Ground-state bootstrap of a Kerr oscillator and one linear mode with one-photon driving

Bosonic modes a and b have, with no cut-off on the number of quanta,
  H = a†²a² + a†a − 2(a† + a) + b†b + 0.25(a†²b + b†a²).
Bound its lowest eigenvalue E₀ on both sides.

Bounds, including derived ones, are rounded outwards (lower ones down, upper ones up). Widths and growth factors come from the printed numbers, and keep two significant digits.

Means are taken in a ground state, averaged over complex conjugation, so they are real. The equations of motion are
  [a, H] = 2a†a² + 0.5a†b + a − 2
  [b, H] = 0.25a² + b
Stationarity, ⟨[O, H]⟩ = 0, gives
  O = a: 2⟨a†a²⟩ + 0.5⟨b†a⟩ + ⟨a⟩ − 2 = 0
  O = b: 0.25⟨a²⟩ + ⟨b⟩ = 0
  O = a²: 4⟨a†a³⟩ + ⟨a†ab⟩ + 4⟨a²⟩ − 4⟨a⟩ + 0.5⟨b⟩ = 0
  O = a†b: −2⟨a†b†a²⟩ + 0.25⟨a†a²⟩ − 0.5⟨b†ab⟩ + 2⟨b⟩ = 0
  O = ab: 2⟨a†a²b⟩ + 0.25⟨a³⟩ + 0.5⟨b†²a⟩ + 2⟨ab⟩ − 2⟨b⟩ = 0
No operator lowers the ground energy, so ⟨O†[H, O]⟩ ≥ 0:
  O = a: −2⟨a†²a²⟩ − 0.5⟨b†a²⟩ − ⟨a†a⟩ + 2⟨a⟩ ≥ 0
  O = a†: 2⟨a†²a²⟩ + 0.5⟨b†a²⟩ + 5⟨a†a⟩ − 2⟨a⟩ + 1 ≥ 0
  O = b: −0.25⟨b†a²⟩ − ⟨b†b⟩ ≥ 0
  O = b†: 0.25⟨b†a²⟩ + ⟨b†b⟩ + 1 ≥ 0
  O = a†a: −⟨b†a²⟩ + 2⟨a⟩ ≥ 0
  O = a†b: 2⟨a†²b†a²b⟩ − 0.25⟨a†b†a³⟩ + 0.5⟨b†²a²b⟩ + 4⟨a†b†ab⟩ − 0.25⟨b†a²⟩ − 2⟨b†ab⟩ ≥ 0

By themselves, squares O†O with O above weight 2 add nothing, since their leading terms can't cancel. They count in the rows that impose both ⟨O†O⟩ ≥ 0 and ⟨O†[H, O]⟩ ≥ 0. The weights are 1 for a and 2 for b. The table has the least and greatest ⟨H⟩ that the constraints allow, for all O up to a weight, from exactly checked semidefinite duals. The width between them is relative to 0.132, the best upper bound's gain over the best coherent state, whose energy is about −2.188.

constraints | free moments | lower | upper | width | seconds
squares only | 16 | −2.32046 | none | — | 0.01
both, weight 2 | 15 | −2.32046 | −2.184 | 1.0 | 0.03
both, weight 3 | 38 | −2.320040 | −2.31979 | 0.0019 | 0.2
both, weight 4 | 66 | −2.319980582 | −2.319980581 | 7.6×10⁻⁹ | 0.6

A trial state with 30 oscillator states a mode gives E₀ ≤ −2.319980581. With constraints left out at weight 3, each bound's distance from the opposite end of the best interval, [−2.319980582, −2.319980581], grows by the factor in brackets:

restriction | lower | upper
O above weight 2 only annihilates | −2.32042 (×7.4) | −2.31965 (×1.7)
O above weight 2 has at most one creation operator | −2.32013 (×2.5) | −2.31969 (×1.5)
no O above weight 2 mixes modes | −2.32046 (×8.1) | −2.184 (×710)
⟨O†[H, O]⟩ ≥ 0 only to weight 2, stationarity kept | −2.320045 (×1.1) | −2.31971 (×1.4)
⟨O†O⟩ only to weight 2 | −2.32046 (×8.1) | −2.198 (×640)

With ⟨H⟩ at most the trial state's energy, the constraints bound other means, beside uncertified values.

mean of | certified at weight 3 | an optimum with squares only
a†a | [0.83548, 0.83552] | 0.84
b†b | [0.02312, 0.02315] | 0.024
a†²a² | [0.42610, 0.42615] | 0.43
a† + a | [1.77854, 1.77858] | 1.78
a†² + a² | [1.21044, 1.21052] | 1.21
a†b + b†a | [−0.27557, −0.27550] | −0.28
a†b† + ab | [−0.24317, −0.24284] | −0.25

The best coherent state, rounded to a = 0.8 and b = −0.2, gives E₀ ≤ −2.174. On the Fock states |0, 0⟩, |0, 1⟩, |1, 0⟩, |2, 0⟩, |3, 0⟩,
  H = [0, 0, −2, 0, 0; 0, 1, 0, 0.25√2, 0; −2, 0, 1, −2√2, 0; 0, 0.25√2, −2√2, 4, −2√3; 0, 0, 0, −2√3, 9],
and the vector (0.87, −0.06, 1, 0.55, 0.17) gives E₀ ≤ −2.289. The ratio ⟨a†²a²⟩/⟨a†a⟩² is in [0.6103, 0.6106], so the number distribution is narrower than Poisson's. The variance of a + a† is in [0.7180, 0.7184], below the vacuum's 1.